# Turning a rounded numerical certificate into a proof: 5 electrons in 4 orbitals of H₂B···CH₃···SCH₃ with C1 1.70 Å from B and 3.01 Å from S

The reacting complex H₂B···CH₃···SCH₃, with C1 1.70 Å from B and 3.01 Å from S, in a straight line. Its heavy atoms lie in the xy plane. We keep 5 electrons in 4 localized ROHF/6-31G orbitals of the doublet, and freeze the other 36. Filled in the mean field: 1 = σ(C1–B), 2 = pz(S). Half filled: 3 = p(S). Empty: 4 = σ*(C1–B). Only the repulsion integrals that round to at least 20 millihartree in size are kept, and the mean field of the others is included in h.

H = Σ h_pq E_pq + ½ Σ (pq|rs) (E_pq E_rs − δ_qr E_ps), where E_pq = a†_p↑ a_q↑ + a†_p↓ a_q↓. It is defined by these rounded integrals, in units of 5 millihartree, with h_pq = h_qp and (pq|rs) = (qp|rs) = (rs|pq). Any others are zero.
h11 = −323, h22 = −305, h33 = −307, h44 = −174, h13 = −6, h14 = −21
(11|11) = 121, (11|22) = 28, (11|33) = 31, (11|44) = 109, (22|22) = 94, (22|33) = 83, (22|44) = 28, (33|33) = 94, (33|44) = 31, (44|44) = 107
(14|14) = 26, (23|23) = 5
(11|13) = −7, (11|14) = 8, (22|13) = 4, (22|14) = 4, (33|13) = 5, (33|14) = 5, (33|34) = −4, (44|13) = −6, (44|14) = 6

Proved bounds are rounded outwards, and the gaps between them come from the printed numbers. Means, estimates and other approximate numbers below are rounded one at a time, so a list of them can miss its exact total in the last digit, and one that shows as zero may just be small.

Let E be the lowest energy of 5 electrons with total spin 1/2. A numerical solver can find a sum of squares that nearly equals H − L, but its output is inexact, so it proves nothing as it stands. The aim is to repair it while giving up as little of L as possible. We keep very few digits here, so that the cost of each step shows.

## A trial state

H is small enough to diagonalize numerically, so we use the ground state and its energy to choose a short trial state, allowing up to nine configurations and 30 determinants in all. For an upper bound, mix these configurations, where |22↑0⟩ means a†_1↑ a†_1↓ a†_2↑ a†_2↓ a†_3↑ acting on the vacuum, and so on:
φ1 = |22↑0⟩
φ2 = |02↑2⟩
The determinant |22↑0⟩ has the energy −2·323 − 2·305 − 307 + 121 + 94 + 4·28 + 2·31 + 2·83 − 5 = −1013. By the Slater–Condon rules, the lower triangle of ⟨φi|H + 1013|φj⟩ is
φ1: 0
φ2: 26, 284
Take ψ = 100 φ1 − 9 φ2. Then ⟨ψ|H + 1013|ψ⟩ = −23796 and ⟨ψ|ψ⟩ = 10081, so E ≤ −1013 − 23796/10081 ≤ −1015.36.

## The solver's answer

Let e_pqrs = E_pq E_rs − δ_qr E_ps, n_p = E_pp and T_pq = E_pq + E_qp, with numbers in place of subscripts, as in e1123, let N count the electrons, and let S² be the square of their total spin. P_pp = a_p↓ a_p↑ and P_pq = a_q↓ a_p↑ + a_p↓ a_q↑ remove singlet pairs. R_pq = (√2 a_q↑ a_p↑, a_q↓ a_p↑ + a_q↑ a_p↓, √2 a_q↓ a_p↓) removes a triplet pair. S_pq = ½ a_p† σ a_q, with σ the Pauli matrices, is a spin vector. Products of vectors are summed over their components. We give the solver a small penalty, refined over three runs, that favours using fewer operators. The solver says that H − L ≈ Σ G_XY X†Y + Z, with L = −1015.38, where
Z = (N − 5)(−176.4 + 33.8 n1 + 20.1 n2 + 32.5 n3 + 33 n4 + 1.2 T13 + 5.1 T14 − 1.9 T34) + 0.9(S² − 0.75)
vanishes on the states in question. G should be positive semidefinite, which would make the first part a sum of squares. It has these blocks, shown by their lower triangles.

Block 1:
P33: 0.2
P14: 0.2, 0.3
P34: −0.2, −0.3, 0.4

Block 2:
R14: 28.9
R34: −0.9, 0

Block 3:
P11†: 31.9
P22†: 0, 39.7
P33†: 0, 5, 1.9
P44†: 2.9, 0, 0, 0.3
P13†: −2.1, 0, 0.1, −0.2, 0.1
P14†: 0.3, 0, 0.2, 0, 0, 0

Block 4:
P23†: 8
P24†: 1.7, 0.4

Block 5:
R12†: 0
R23†: −0.1, 2.4
R24†: 0, 1.1, 0.5

Block 6:
R14†: 4.3

Block 7:
n1: 21.6
E13: −4.5, 0.9
E14: 1.2, −0.1, 76.2
n2: −12.9, 2.7, −1, 7.8
n3: −17.4, 3.6, −0.1, 10.3, 14.2
E34: 1.9, −0.4, 0.3, −1, −1.9, 0.6
E41: 0.1, 0, 7, −0.1, 0, 0, 0.6
n4: 21.4, −4.4, 1, −12.8, −17.2, 1.9, 0.1, 21.1

Block 8:
E23: 0.3
E24: −0.6, 1.1

Block 9:
S11: 13.6
S13: 2.2, 0.4
S14: −1.9, 0.1, 66.3
S22: −0.9, −0.1, 0, 0.1
S33: 0.1, 0, 0, 0, 0
S34: −0.1, 0, 3.1, 0, 0, 0.1
S41: 0.2, 0, −6.1, 0, 0, −0.3, 0.6
S44: 0.3, 0.1, 0.3, 0, 0, 0, 0, 0

## What is wrong with it

First, the identity isn't exact. To find the error ε = H − L − Z − Σ G X†Y, put everything in normal order, using
P_pr†P_qs = e_pqrs + e_psrq, halved for each P with two equal indices
R_pr†R_qs = e_pqrs − e_psrq
E_qp†E_rs = e_pqrs + δ_qr E_ps
S_qp†S_rs = ¾ δ_qr E_ps − ¼ e_pqrs − ½ e_psrq
The adjoints of P and R give the same two-electron terms, along with one-electron terms and constants from their commutators. An operator and its adjoint have the same mean in a real state, so we count them together. For example, here are a few coefficients in H, less those in Z and in each block that has them:
e1113: −14 − 2.4 + 4.2 + 9 + 3.3 = 0.1
e1114: 16 − 10.2 − 0.6 − 2.6 − 2.55 = 0.05
e1144: 109 − 66.35 − 0.3 − 28.9 − 4.3 − 42.8 + 33.6 = −0.05
e1344: −12 − 2.4 + 0.6 + 1.8 + 8.8 + 3.15 = −0.05
e1441: 26 + 0.9 − 0.3 + 28.9 + 4.3 − 76.8 + 17.025 = 0.025
Altogether,
ε = 0.055 − 0.025 E11 − 0.1 E13 − 0.35 E14 + 0.05 E22 + 0.225 E33 − 0.15 E34 + 0.025 E44 + 0.025 e1111 + 0.1 e1113 + 0.05 e1114 − 0.1 e1122 + 0.1 e1133 + 0.05 e1134 − 0.05 e1144 + 0.1 e1223 − 0.05 e1322 + 0.1 e1331 + 0.2 e1333 + 0.15 e1341 − 0.05 e1344 − 0.05 e1414 − 0.05 e1434 + 0.025 e1441 − 0.15 e1443 + 0.05 e1444 − 0.15 e2233 + 0.2 e2234 + 0.05 e2244 − 0.1 e2442 − 0.075 e3333 − 0.075 e3443 − 0.075 e4444

Second, an optimal G has eigenvalues at zero, and rounding pushes some of them below it. The blocks' lowest eigenvalues, rounded down and checked exactly, are 0.032, −0.029, −0.048, 0.037, −0.045, 4.3, −0.1, −0.022 and −0.054.

## The crudest repair

The mean of each E is at most 2 in size, and that of each e at most 4. Adding up the sizes of the coefficients gives ε ≥ 0.055 − 2·0.925 − 4·2.175 = −10.495. A block whose lowest eigenvalue is −η is at least −η Σ X†X, and each X†X is at most its largest eigenvalue:
block 2: Σ X†X ≤ 6 + 6 = 12
block 3: Σ X†X ≤ 1 + 1 + 1 + 1 + 2 + 2 = 8
block 5: Σ X†X ≤ 6 + 6 + 6 = 18
block 7: Σ X†X ≤ 4 + 2 + 2 + 4 + 4 + 2 + 2 + 4 = 24
block 8: Σ X†X ≤ 2 + 2 = 4
block 9: Σ X†X ≤ 0.75 + 1.5 + 1.5 + 0.75 + 0.75 + 1.5 + 1.5 + 0.75 = 9
So E ≥ −1015.38 − 10.495 − 12·0.029 − 8·0.048 − 18·0.045 − 24·0.1 − 4·0.022 − 9·0.054 = −1030.391.

## Using the number of pairs

That allows every term of ε to be as bad as the limits of 2 and 4 permit, all at once, although its mean in ψ is only about −0.21. A better way is to treat ε like a Hamiltonian. For a fixed number of particles it is a constant plus a sum over pairs, with its one-particle part shared among each particle's partners. So it is at least that constant, plus the number of singlet pairs times the lowest singlet eigenvalue of that two-particle matrix, and the same for triplets. Here the electrons form 4 singlet and 6 triplet pairs, and the 3 holes 1.5 and 1.5. With the eigenvalues rounded down,
by electrons, ε ≥ 0.055 − 4·0.186 − 6·0.178 = −1.757
by holes, ε ≥ −0.145 − 1.5·0.251 − 1.5·0.062 = −0.6145

The same method applies to the sum of the terms −η Σ X†X, whose mean in ψ is about −1.27. By electrons, it is at least −1.194 − 4·0.274 − 6·0.043 = −2.548. By holes, it is at least −1.948 − 1.5·0.102 + 1.5·0.05 = −2.026. So E ≥ −1015.38 − 0.6145 − 2.026 = −1018.0205.

## Letting the pair blocks absorb the errors

An error only matters in the directions where G is nearly zero. Elsewhere G can absorb it for nothing. The blocks of P and R are themselves a two-particle matrix for electrons, and those of their adjoints are one for holes. So add ε, and the terms −η Σ X†X of all the other blocks, to one of these before taking its lowest eigenvalues.
With blocks 1 and 2, by electrons, the sum is at least −1.139 − 4·0.43 − 6·0.188 = −3.987.
With blocks 3, 4, 5 and 6, by holes, the sum is at least −2.093 − 1.5·0.054 + 1.5·0.262 = −1.781.
So E ≥ −1015.38 − 1.781 = −1017.161.
We try the remaining repairs only by holes.

## Raising only the cheap diagonal entries

Adding η to every diagonal entry of a block costs η times the mean of Σ X†X. It may be cheaper to raise only the entries that its negative directions need, and among those to prefer an X†X with a small mean in ψ.
In block 2 the means are about 0.00 and 0.02. Adding 0.03 for R34 makes it positive.
In block 7 the means are about 3.97, 0.01, 0.02, 4.00, 1.00, 0.01, 1.98 and 0.03. Adding 0.14 for E13, 0.04 for n3, 0.52 for E34, 0.06 for E41 and 0.32 for n4 makes it positive.
In block 8 the means are about 0.00 and 0.00. Adding 0.03 for E23 makes it positive.
In block 9 the means are about 0.00, 0.01, 0.01, 0.00, 0.75, 0.01, 1.49 and 0.00. Adding 0.09 for S13, 0.01 for S22, 0.01 for S33, 0.06 for S34 and 0.06 for S44 makes it positive.
With these in place of the terms in η, the sum by holes is at least −1.765 − 1.5·0.315 − 1.5·0.004 = −2.2435. So E ≥ −1015.38 − 2.2435 = −1017.6235.

## Writing out the squares instead

Another way to make a block positive is to write it as explicit squares. Complete the square on its largest diagonal entry, round the coefficients, and repeat until only rounding errors are left. Squares are positive however they are rounded, and what is left of the block joins ε.
block 2: 28.9|R14 − 0.03 R34|²
block 7: 76.2|E14 + 0.02 n1 − 0.01 n2 + 0.09 E41 + 0.01 n4|² + 21.6|n1 − 0.21 E13 − 0.6 n2 − 0.81 n3 + 0.09 E34 + 0.99 n4|² + 0.43|E34 + 0.02 E13 + 0.39 n2 − 0.77 n3 − 0.06 n4|²
block 8: 1.1|E24 − 0.55 E23|²
block 9: 66.3|S14 − 0.03 S11 + 0.05 S34 − 0.09 S41|² + 13.5|S11 + 0.16 S13 − 0.07 S22 + 0.01 S33 + 0.02 S44|²
With no terms in η, the sum by holes is then at least 0.179068 − 1.5·1.699 − 1.5·0.464 = −3.065432. So E ≥ −1015.38 − 3.065432 = −1018.445432.

## What each repair costs

| repair | loss from L, in millihartree |
| --- | --- |
| adding up the sizes | 75.1 |
| counting pairs | 13.2 |
| absorbing the errors | 8.90 |
| raising only the cheap entries | 11.2 |
| writing out the squares | 15.3 |

## Result

So, rounding outwards, −1017.17 ≤ E ≤ −1015.36 is proved for this Hamiltonian. The window is 1.81 wide (about 9.1 millihartree). Diagonalizing in floating point gives E ≈ −1015.36, which isn't part of the proof.

# The same method for one Ar–F σ bond and two lone pairs of ArF⁺ at 1.59 Å

ArF⁺, with its nuclei 1.59 Å apart along z. We keep 6 electrons in 4 atom-centred combinations of RHF/cc-pVDZ orbitals, and freeze the other 20. They are 1 = sp(Ar→F), 2 = p(F→Ar), 3 = px(F), 4 = py(F). Only the Coulomb integrals (pp|qq) and the larger exchange integrals (pq|pq) are kept, and the mean field of the others is included in h.

H = Σ h_pq E_pq + ½ Σ (pq|rs) (E_pq E_rs − δ_qr E_ps), where E_pq = a†_p↑ a_q↑ + a†_p↓ a_q↓. It is defined by these rounded integrals, in units of 10 millihartree, with h_pq = h_qp and (pq|rs) = (qp|rs) = (rs|pq). Any others are zero.
h11 = −315, h22 = −509, h33 = −488, h44 = −488, h12 = −31
(11|11) = 70, (11|22) = 44, (11|33) = 38, (11|44) = 38, (22|22) = 100, (22|33) = 86, (22|44) = 86, (33|33) = 94, (33|44) = 84, (44|44) = 94
(23|23) = 6, (24|24) = 6, (34|34) = 5

Let E be the lowest energy of 6 electrons with total spin 0.

## A trial state

H is small enough to diagonalize numerically, so we use the ground state and its energy to choose a short trial state, allowing up to nine configurations and 30 determinants in all. For an upper bound, mix these configurations, where |↑↓22⟩ means a†_1↑ a†_2↓ a†_3↑ a†_3↓ a†_4↑ a†_4↓ acting on the vacuum, and so on:
φ1 = |↑↓22⟩ − |↓↑22⟩
φ2 = |2022⟩
φ3 = |0222⟩
φ4 = |2220⟩ + |2202⟩
The determinant |↑↓22⟩ has the energy −315 − 509 − 2·488 − 2·488 + 94 + 94 + 44 + 2·38 + 2·38 + 2·86 + 2·86 + 4·84 − 6 − 6 − 2·5 = −1734. By the Slater–Condon rules, the lower triangle of ⟨φi|H + 1734|φj⟩ is
φ1: 0
φ2: −62, 40
φ3: −62, 0, 42
φ4: 0, 12, 0, 78
Take ψ = 50 φ1 + 37 φ2 + 36 φ3 − 3 φ4. Then ⟨ψ|H + 1734|ψ⟩ = −345370 and ⟨ψ|ψ⟩ = 7683, so E ≤ −1734 − 345370/7683 ≤ −1778.95.

## The solver's answer

Here we let the solver use only one-electron operators and the adjoints of the P and R. The solver says that H − L ≈ Σ G_XY X†Y + Z, with L = −1778.96, where
Z = (N − 6)(−276 + 15.5 n1 + 42.8 n2 + 40.7 n3 + 40.7 n4 − 2.3 T12) − 5 S²
vanishes on the states in question. G should be positive semidefinite, which would make the first part a sum of squares. It has these blocks, shown by their lower triangles.

Block 1:
P11†: 3.8
P22†: 4.5, 5.2
P33†: 4.4, 5.1, 5
P44†: 4.4, 5.1, 5, 5
P12†: 2.8, 3.2, 3.2, 3.2, 2

Block 2:
R12†: 16.7

Block 3:
n1: 13.9
E12: −10.3, 7.6
E21: 9.9, −7.3, 7.1
n2: −13.9, 10.3, −9.9, 13.9

Block 4:
E13: 0
E23: 0, 0
E31: −0.3, −0.5, 5.2
E32: 0.1, 0.1, −1.2, 0.3

Block 5:
E14: 0
E24: 0, 0
E41: −0.3, −0.5, 5.2
E42: 0.1, 0.1, −1.2, 0.3

Block 6:
S11: 0.1
S12: 1.1, 7.9
S21: −0.9, −6.8, 5.8
S22: 1.6, 11.7, −10, 17.3
S33: −0.1, −0.6, 0.5, −0.9, 0
S44: −0.1, −0.6, 0.5, −0.9, 0, 0

Block 7:
S13: 0.2
S23: 0.2, 0.4
S31: 2.6, 4, 41.4
S32: −0.3, −0.5, −4.8, 0.6

Block 8:
S14: 0.2
S24: 0.2, 0.4
S41: 2.6, 4, 41.4
S42: −0.3, −0.5, −4.8, 0.6

## What is wrong with it

First, the identity isn't exact.
For example, here are a few coefficients in H, less those in Z and in each block that has them:
e1122: 44 − 60.8 − 2 − 16.7 + 27.8 + 7.65 = −0.05
e1331: −5 − 5.2 − 0.1 + 10.4 = 0.1
e2323: 6 − 5.1 − 0.2 − 0.75 = −0.05
e2332: 6 − 5 − 0.3 − 0.9 + 0.25 = 0.05
e2442: 6 − 5 − 0.3 − 0.9 + 0.25 = 0.05
Altogether,
ε = −0.24 + 0.225 E11 − 0.05 E12 + 0.15 E22 − 0.2 E33 − 0.2 E44 + 0.025 e1111 + 0.1 e1112 − 0.05 e1122 + 0.05 e1133 + 0.05 e1144 − 0.1 e1212 + 0.025 e1221 − 0.05 e1222 − 0.05 e1233 − 0.05 e1244 + 0.1 e1313 − 0.05 e1323 + 0.1 e1331 + 0.1 e1414 − 0.05 e1424 + 0.1 e1441 − 0.075 e2222 + 0.05 e2233 + 0.05 e2244 − 0.05 e2323 + 0.05 e2332 − 0.05 e2424 + 0.05 e2442 + 0.05 e3333 + 0.1 e3344 + 0.05 e4444

Second, an optimal G has eigenvalues at zero, and rounding pushes some of them below it. The blocks' lowest eigenvalues, rounded down and checked exactly, are −0.077, 16.7, −0.033, −0.065, −0.065, −0.106, −0.038 and −0.038.

## The crudest repair

Adding up the sizes of the coefficients gives ε ≥ −0.24 − 2·0.825 − 4·1.625 = −8.39. A block whose lowest eigenvalue is −η is at least −η Σ X†X, and each X†X is at most its largest eigenvalue:
block 1: Σ X†X ≤ 1 + 1 + 1 + 1 + 2 = 6
block 3: Σ X†X ≤ 4 + 2 + 2 + 4 = 12
block 4: Σ X†X ≤ 2 + 2 + 2 + 2 = 8
block 5: Σ X†X ≤ 2 + 2 + 2 + 2 = 8
block 6: Σ X†X ≤ 0.75 + 1.5 + 1.5 + 0.75 + 0.75 + 0.75 = 6
block 7: Σ X†X ≤ 1.5 + 1.5 + 1.5 + 1.5 = 6
block 8: Σ X†X ≤ 1.5 + 1.5 + 1.5 + 1.5 = 6
So E ≥ −1778.96 − 8.39 − 6·0.077 − 12·0.033 − 8·0.065 − 8·0.065 − 6·0.106 − 6·0.038 − 6·0.038 = −1790.34.

## Using the number of pairs

That allows every term of ε to be as bad as the limits of 2 and 4 permit, all at once, although its mean in ψ is only about −0.25. A better way is to treat ε like a Hamiltonian. Here the electrons form 6 singlet and 9 triplet pairs, and the 2 holes 1 and 0. With the eigenvalues rounded down,
by electrons, ε ≥ −0.24 − 6·0.144 − 9·0.063 = −1.671
by holes, ε ≥ 0.16 − 0.515 = −0.355

The same method applies to the sum of the terms −η Σ X†X, whose mean in ψ is about −0.86. By electrons, it is at least −0.462 − 6·0.165 − 9·0.076 = −2.136. By holes, it is at least −0.264 − 0.621 = −0.885. So E ≥ −1778.96 − 0.355 − 0.885 = −1780.2.

## Letting the pair blocks absorb the errors

The blocks of P and R are themselves a two-particle matrix for electrons, and those of their adjoints are one for holes. So add ε, and the terms −η Σ X†X of all the other blocks, to one of these before taking its lowest eigenvalues.
With blocks 1 and 2, by holes, the sum is at least −0.104 − 0.998 = −1.102.
So E ≥ −1778.96 − 1.102 = −1780.062.

## Raising only the cheap diagonal entries

In block 3 the means are about 1.37, 1.64, 1.66 and 1.33. Adding 0.06 for E12 makes it positive.
In block 4 the means are about 0.99, 1.01, 0.00 and 0.00. Adding 0.06 for E13, 0.08 for E23 and 0.02 for E32 makes it positive.
In block 5 the means are about 0.99, 1.01, 0.00 and 0.00. Adding 0.06 for E14, 0.08 for E24 and 0.02 for E42 makes it positive.
In block 6 the means are about 0.49, 0.25, 0.27, 0.49, 0.00 and 0.00. Adding 0.1 for S11, 0.09 for S12, 0.03 for S21, 0.12 for S33 and 0.12 for S44 makes it positive.
In block 7 the means are about 0.74, 0.76, 0.00 and 0.00. Adding 0.02 for S13, 0.06 for S23 and 0.05 for S32 makes it positive.
In block 8 the means are about 0.74, 0.76, 0.00 and 0.00. Adding 0.02 for S14, 0.06 for S24 and 0.05 for S42 makes it positive.
With these in place of the terms in η, the sum by holes is at least 0.16 − 1.085 = −0.925. So E ≥ −1778.96 − 0.925 = −1779.885.

## Writing out the squares instead

block 3: 13.9|n1 − 0.74 E12 + 0.71 E21 − n2|²
block 4: 5.2|E31 − 0.06 E13 − 0.1 E23 − 0.23 E32|²
block 5: 5.2|E41 − 0.06 E14 − 0.1 E24 − 0.23 E42|²
block 6: 17.3|S22 + 0.09 S11 + 0.68 S12 − 0.58 S21 − 0.05 S33 − 0.05 S44|²
block 7: 41.4|S31 + 0.06 S13 + 0.1 S23 − 0.12 S32|²
block 8: 41.4|S41 + 0.06 S14 + 0.1 S24 − 0.12 S42|²
With no terms in η, the sum by holes is then at least 0.16 − 0.484 = −0.324. So E ≥ −1778.96 − 0.324 = −1779.284.

## What each repair costs

| repair | loss from L, in millihartree |
| --- | --- |
| adding up the sizes | 114 |
| counting pairs | 12.4 |
| absorbing the errors | 11.0 |
| raising only the cheap entries | 9.25 |
| writing out the squares | 3.24 |

## Result

So, rounding outwards, −1779.29 ≤ E ≤ −1778.95 is proved for this Hamiltonian. The window is 0.34 wide (about 3.4 millihartree). Diagonalizing in floating point gives E ≈ −1778.96, which isn't part of the proof.

# The same method for one Ar–F σ bond and two lone pairs of ArF⁺ at 1.80 Å

ArF⁺, with its nuclei 1.80 Å apart along z. We keep 6 electrons in 4 atom-centred combinations of RHF/cc-pVDZ orbitals, and freeze the other 20. They are 1 = p(Ar→F), 2 = p(F→Ar), 3 = px(F), 4 = py(F). Only the Coulomb integrals (pp|qq) and the larger exchange integrals (pq|pq) are kept, and the mean field of the others is included in h.

H = Σ h_pq E_pq + ½ Σ (pq|rs) (E_pq E_rs − δ_qr E_ps), where E_pq = a†_p↑ a_q↑ + a†_p↓ a_q↓. It is defined by these rounded integrals, in units of 10 millihartree, with h_pq = h_qp and (pq|rs) = (qp|rs) = (rs|pq). Any others are zero.
h11 = −289, h22 = −484, h33 = −478, h44 = −478, h12 = −19
(11|11) = 67, (11|22) = 37, (11|33) = 34, (11|44) = 34, (22|22) = 95, (22|33) = 85, (22|44) = 85, (33|33) = 95, (33|44) = 85, (44|44) = 95
(23|23) = 5, (24|24) = 5, (34|34) = 5

Let E be the lowest energy of 6 electrons with total spin 0.

## A trial state

H is small enough to diagonalize numerically, so we use the ground state and its energy to choose a short trial state, allowing up to nine configurations and 30 determinants in all. For an upper bound, mix these configurations, where |↑↓22⟩ means a†_1↑ a†_2↓ a†_3↑ a†_3↓ a†_4↑ a†_4↓ acting on the vacuum, and so on:
φ1 = |↑↓22⟩ − |↓↑22⟩
φ2 = |2022⟩
φ3 = |0222⟩
φ4 = |2220⟩ + |2202⟩
The determinant |↑↓22⟩ has the energy −289 − 484 − 2·478 − 2·478 + 95 + 95 + 37 + 2·34 + 2·34 + 2·85 + 2·85 + 4·85 − 5 − 5 − 2·5 = −1662. By the Slater–Condon rules, the lower triangle of ⟨φi|H + 1662|φj⟩ is
φ1: 0
φ2: −38, 31
φ3: −38, 0, 57
φ4: 0, 10, 0, 72
Take ψ = 50 φ1 + 36 φ2 + 24 φ3 − 3 φ4. Then ⟨ψ|H + 1662|ψ⟩ = −156504 and ⟨ψ|ψ⟩ = 6890, so E ≤ −1662 − 156504/6890 ≤ −1684.71.

## The solver's answer

Here we let the solver use only one-electron operators and the adjoints of the P and R. The solver says that H − L ≈ Σ G_XY X†Y + Z, with L = −1684.72, where
Z = (N − 6)(−262.5 + 6.7 n1 + 41.6 n2 + 40 n3 + 40 n4 − 1.3 T12) − 6.8 S²
vanishes on the states in question. G should be positive semidefinite, which would make the first part a sum of squares. It has these blocks, shown by their lower triangles.

Block 1:
P11†: 23
P22†: −4.1, 6.3
P33†: 2.7, 4.6, 5
P44†: 2.7, 4.6, 5, 5
P12†: 3.8, 1, 2, 2, 1.1

Block 2:
R12†: 9.2

Block 3:
R13†: 0
R23†: 0.1, 0.3

Block 4:
R14†: 0
R24†: 0.1, 0.3

Block 5:
R34†: 1.6

Block 6:
n1: 10.4
E12: −6.8, 4.5
E21: 4.5, −3, 2
n2: −8.6, 5.7, −3.8, 7.1
n3: −0.5, 0.3, −0.2, 0.4, 0
n4: −0.5, 0.3, −0.2, 0.4, 0, 0

Block 7:
E23: 0
E31: −0.1, 1.1
E32: 0, −0.4, 0.1

Block 8:
E24: 0
E41: −0.1, 1.1
E42: 0, −0.4, 0.1

Block 9:
S11: 0.2
S12: 1.4, 8.4
S21: −1.1, −6.7, 5.3
S22: 1.7, 10.3, −8.1, 12.5
S33: 0.2, 1.3, −1, 1.5, 0.2
S44: 0.2, 1.3, −1, 1.5, 0.2, 0.2

Block 10:
S13: 0.1
S23: 0.2, 0.2
S31: 1.8, 2.7, 30.2
S32: −0.1, −0.2, −2.5, 0.2

Block 11:
S14: 0.1
S24: 0.2, 0.2
S41: 1.8, 2.7, 30.2
S42: −0.1, −0.2, −2.5, 0.2

## What is wrong with it

First, the identity isn't exact.
For example, here are a few coefficients in H, less those in Z and in each block that has them:
e1122: 37 − 51.7 − 1.1 − 9.2 + 17.2 + 7.7 = −0.1
e1144: 34 − 50.1 + 1 + 0.1 + 15.15 = 0.15
e1221: −6.8 − 1.1 + 9.2 − 6.5 + 5.125 = −0.075
e1244: 2.6 − 0.2 − 0.2 + 0.15 − 2.3 = 0.05
e2233: 85 − 85 − 0.3 − 0.8 + 0.75 + 0.2 = −0.15
Altogether,
ε = −0.18 − 0.225 E11 + 0.15 E12 + 0.625 E22 − 0.075 E33 − 0.075 E44 − 0.05 e1111 + 0.05 e1112 − 0.1 e1122 + 0.15 e1133 + 0.15 e1144 + 0.05 e1212 − 0.075 e1221 + 0.1 e1222 + 0.05 e1233 + 0.05 e1244 + 0.1 e1323 − 0.125 e1331 + 0.15 e1332 + 0.1 e1424 − 0.125 e1441 + 0.15 e1442 − 0.075 e2222 − 0.15 e2233 − 0.15 e2244 + 0.1 e2323 + 0.1 e2424 + 0.05 e3333 + 0.1 e3344 + 0.05 e4444

Second, an optimal G has eigenvalues at zero, and rounding pushes some of them below it. The blocks' lowest eigenvalues, rounded down and checked exactly, are −0.041, 9.2, −0.031, −0.031, 1.6, −0.076, −0.061, −0.061, −0.105, −0.069 and −0.069.

## The crudest repair

Adding up the sizes of the coefficients gives ε ≥ −0.18 − 2·1.15 − 4·2.35 = −11.88. A block whose lowest eigenvalue is −η is at least −η Σ X†X, and each X†X is at most its largest eigenvalue:
block 1: Σ X†X ≤ 1 + 1 + 1 + 1 + 2 = 6
block 3: Σ X†X ≤ 6 + 6 = 12
block 4: Σ X†X ≤ 6 + 6 = 12
block 6: Σ X†X ≤ 4 + 2 + 2 + 4 + 4 + 4 = 20
block 7: Σ X†X ≤ 2 + 2 + 2 = 6
block 8: Σ X†X ≤ 2 + 2 + 2 = 6
block 9: Σ X†X ≤ 0.75 + 1.5 + 1.5 + 0.75 + 0.75 + 0.75 = 6
block 10: Σ X†X ≤ 1.5 + 1.5 + 1.5 + 1.5 = 6
block 11: Σ X†X ≤ 1.5 + 1.5 + 1.5 + 1.5 = 6
So E ≥ −1684.72 − 11.88 − 6·0.041 − 12·0.031 − 12·0.031 − 20·0.076 − 6·0.061 − 6·0.061 − 6·0.105 − 6·0.069 − 6·0.069 = −1701.3.

## Using the number of pairs

That allows every term of ε to be as bad as the limits of 2 and 4 permit, all at once, although its mean in ψ is only about 0.79. A better way is to treat ε like a Hamiltonian. Here the electrons form 6 singlet and 9 triplet pairs, and the 2 holes 1 and 0. With the eigenvalues rounded down,
by electrons, ε ≥ −0.18 − 6·0.226 − 9·0.045 = −1.941
by holes, ε ≥ 0.92 − 0.921 = −0.001

The same method applies to the sum of the terms −η Σ X†X, whose mean in ψ is about −1.63. By electrons, it is at least −0.99 − 6·0.184 − 9·0.039 = −2.445. By holes, it is at least −1.216 − 0.498 = −1.714. So E ≥ −1684.72 − 0.001 − 1.714 = −1686.435.

## Letting the pair blocks absorb the errors

The blocks of P and R are themselves a two-particle matrix for electrons, and those of their adjoints are one for holes. So add ε, and the terms −η Σ X†X of all the other blocks, to one of these before taking its lowest eigenvalues.
With blocks 1, 2, 3, 4 and 5, by holes, the sum is at least −0.296 − 0.868 = −1.164.
So E ≥ −1684.72 − 1.164 = −1685.884.

## Raising only the cheap diagonal entries

In block 6 the means are about 1.49, 1.62, 1.83, 1.07, 3.99 and 3.99. Adding 0.04 for E12, 0.01 for E21, 0.16 for n2, 0.07 for n3 and 0.07 for n4 makes it positive.
In block 7 the means are about 1.10, 0.00 and 0.00. Adding 0.03 for E23 and 0.15 for E32 makes it positive.
In block 8 the means are about 1.10, 0.00 and 0.00. Adding 0.03 for E24 and 0.15 for E42 makes it positive.
In block 9 the means are about 0.54, 0.13, 0.28, 0.54, 0.00 and 0.00. Adding 0.04 for S11, 0.18 for S12, 0.07 for S33 and 0.07 for S44 makes it positive.
In block 10 the means are about 0.67, 0.83, 0.00 and 0.00. Adding 0.08 for S13, 0.07 for S23 and 0.07 for S32 makes it positive.
In block 11 the means are about 0.67, 0.83, 0.00 and 0.00. Adding 0.08 for S14, 0.07 for S24 and 0.07 for S42 makes it positive.
With these in place of the terms in η, the sum by holes is at least −0.28 − 1.035 = −1.315. So E ≥ −1684.72 − 1.315 = −1686.035.

## Writing out the squares instead

block 6: 10.4|n1 − 0.65 E12 + 0.43 E21 − 0.83 n2 − 0.05 n3 − 0.05 n4|²
block 7: 1.1|E31 − 0.09 E23 − 0.36 E32|²
block 8: 1.1|E41 − 0.09 E24 − 0.36 E42|²
block 9: 12.5|S22 + 0.14 S11 + 0.82 S12 − 0.65 S21 + 0.12 S33 + 0.12 S44|²
block 10: 30.2|S31 + 0.06 S13 + 0.09 S23 − 0.08 S32|²
block 11: 30.2|S41 + 0.06 S14 + 0.09 S24 − 0.08 S42|²
With no terms in η, the sum by holes is then at least 0.31616 − 0.783 = −0.46684. So E ≥ −1684.72 − 0.46684 = −1685.18684.

## What each repair costs

| repair | loss from L, in millihartree |
| --- | --- |
| adding up the sizes | 166 |
| counting pairs | 17.2 |
| absorbing the errors | 11.6 |
| raising only the cheap entries | 13.2 |
| writing out the squares | 4.67 |

## Result

So, rounding outwards, −1685.19 ≤ E ≤ −1684.71 is proved for this Hamiltonian. The window is 0.48 wide (about 4.8 millihartree). Diagonalizing in floating point gives E ≈ −1684.72, which isn't part of the proof.

# The same method for one Ar–F σ bond and two lone pairs of ArF⁺ at 2.75 Å

ArF⁺, with its nuclei 2.75 Å apart along z. We keep 6 electrons in 4 atom-centred combinations of RHF/cc-pVDZ orbitals, and freeze the other 20. They are 1 = p(Ar→F), 2 = p(F→Ar), 3 = px(F), 4 = py(F). Only the Coulomb integrals (pp|qq) and the larger exchange integrals (pq|pq) are kept, and the mean field of the others is included in h.

H = Σ h_pq E_pq + ½ Σ (pq|rs) (E_pq E_rs − δ_qr E_ps), where E_pq = a†_p↑ a_q↑ + a†_p↓ a_q↓. It is defined by these rounded integrals, in units of 10 millihartree, with h_pq = h_qp and (pq|rs) = (qp|rs) = (rs|pq). Any others are zero.
h11 = −220, h22 = −443, h33 = −454, h44 = −454, h12 = −3
(11|11) = 60, (11|22) = 22, (11|33) = 21, (11|44) = 21, (22|22) = 90, (22|33) = 85, (22|44) = 85, (33|33) = 98, (33|44) = 88, (44|44) = 98
(23|23) = 5, (24|24) = 5, (34|34) = 5

Let E be the lowest energy of 6 electrons with total spin 1.

## A trial state

H is small enough to diagonalize numerically, so we use the ground state and its energy to choose a short trial state, allowing up to nine configurations and 30 determinants in all. For an upper bound, mix these configurations, where |↑22↑⟩ means a†_1↑ a†_2↑ a†_2↓ a†_3↑ a†_3↓ a†_4↑ acting on the vacuum, and so on:
φ1 = |↑22↑⟩
φ2 = |2↑2↑⟩
The determinant |↑22↑⟩ has the energy −220 − 2·443 − 2·454 − 454 + 90 + 98 + 2·22 + 2·21 + 21 + 4·85 + 2·85 + 2·88 − 2·5 − 5 − 5 = −1507. By the Slater–Condon rules, the lower triangle of ⟨φi|H + 1507|φj⟩ is
φ1: 0
φ2: 3, 6
Take ψ = 10 φ1 − 4 φ2. Then ⟨ψ|H + 1507|ψ⟩ = −144 and ⟨ψ|ψ⟩ = 116, so E ≤ −1507 − 144/116 ≤ −1508.24.

## The solver's answer

Here we let the solver use only one-electron operators and the adjoints of the P and R. The solver says that H − L ≈ Σ G_XY X†Y + Z, with L = −1508.24, where
Z = (N − 6)(−224 − 17.2 n1 + 38.7 n2 + 41.1 n3 + 41.1 n4 − 0.7 T12)
vanishes on the states in question. G should be positive semidefinite, which would make the first part a sum of squares. It has these blocks, shown by their lower triangles.

Block 1:
P11†: 83.2
P22†: −0.3, 12.2
P33†: 0, 5, 15
P44†: 0, 5, 5, 15
P12†: 3.6, 0.4, 0, 0, 0.2

Block 2:
P23†: 5

Block 3:
P24†: 5

Block 4:
P34†: 5

Block 5:
R12†: 1.4

Block 6:
n1: 5.6
E12: −2.6, 1.2
E21: −0.3, 0.2, 0
n2: −0.6, 0.3, 0.1, 0.1
n3: −1.4, 0.6, 0.1, 0.1, 0.4
n4: −1.4, 0.6, 0.1, 0.1, 0.4, 0.4

## What is wrong with it

First, the identity isn't exact.
For example, here are a few coefficients in H, less those in Z and in each block that has them:
e1122: 22 − 21.5 − 0.2 − 1.4 + 1.2 = 0.1
e1133: 21 − 23.9 + 2.8 = −0.1
e1212: 0.3 − 0.4 = −0.1
e1222: 1.4 − 0.8 − 0.8 = −0.2
e2222: 45 − 38.7 − 6.1 − 0.1 = 0.1
Altogether,
ε = 0.04 − 0.2 E22 + 0.1 E33 + 0.1 E44 + 0.1 e1122 − 0.1 e1133 − 0.1 e1144 − 0.1 e1212 − 0.2 e1222 + 0.1 e2222

Second, an optimal G has eigenvalues at zero, and rounding pushes some of them below it. The blocks' lowest eigenvalues, rounded down and checked exactly, are 0.026, 5, 5, 5, 1.4 and −0.11.

## The crudest repair

Adding up the sizes of the coefficients gives ε ≥ 0.04 − 2·0.4 − 4·0.7 = −3.56. A block whose lowest eigenvalue is −η is at least −η Σ X†X, and each X†X is at most its largest eigenvalue:
block 6: Σ X†X ≤ 4 + 2 + 2 + 4 + 4 + 4 = 20
So E ≥ −1508.24 − 3.56 − 20·0.11 = −1514.

## Using the number of pairs

That allows every term of ε to be as bad as the limits of 2 and 4 permit, all at once, although its mean in ψ is only about −0.07. A better way is to treat ε like a Hamiltonian. Here the electrons form 5 singlet and 10 triplet pairs, and the 2 holes 0 and 1. With the eigenvalues rounded down,
by electrons, ε ≥ 0.04 − 5·0.102 − 10·0.08 = −1.27
by holes, ε ≥ −0.16 − 0.131 = −0.291

The same method applies to the sum of the terms −η Σ X†X, whose mean in ψ is about −1.21. By electrons, it is at least −5·0.308 − 10·0.066 = −2.2. By holes, it is at least −1.76 + 0.55 = −1.21. So E ≥ −1508.24 − 0.291 − 1.21 = −1509.741.

## Letting the pair blocks absorb the errors

The blocks of P and R are themselves a two-particle matrix for electrons, and those of their adjoints are one for holes. So add ε, and the terms −η Σ X†X of all the other blocks, to one of these before taking its lowest eigenvalues.
With blocks 1, 2, 3, 4 and 5, by holes, the sum is at least −1.92 + 0.419 = −1.501.
So E ≥ −1508.24 − 1.501 = −1509.741.

## Raising only the cheap diagonal entries

In block 6 the means are about 1.41, 0.86, 0.14, 3.59, 4.00 and 1.00. Adding 0.12 for n1, 0.06 for E12, 0.51 for E21 and 0.03 for n2 makes it positive.
With these in place of the terms in η, the sum by holes is at least −0.76 − 0.53 = −1.29. So E ≥ −1508.24 − 1.29 = −1509.53.

## Writing out the squares instead

block 6: 5.6|n1 − 0.46 E12 − 0.05 E21 − 0.11 n2 − 0.25 n3 − 0.25 n4|²
With no terms in η, the sum by holes is then at least 0.03296 − 0.109 = −0.07604. So E ≥ −1508.24 − 0.07604 = −1508.31604.

## What each repair costs

| repair | loss from L, in millihartree |
| --- | --- |
| adding up the sizes | 57.6 |
| counting pairs | 15.0 |
| absorbing the errors | 15.0 |
| raising only the cheap entries | 12.9 |
| writing out the squares | 0.760 |

## Result

So, rounding outwards, −1508.32 ≤ E ≤ −1508.24 is proved for this Hamiltonian. The window is 0.08 wide (about 0.80 millihartree). Diagonalizing in floating point gives E ≈ −1508.24, which isn't part of the proof.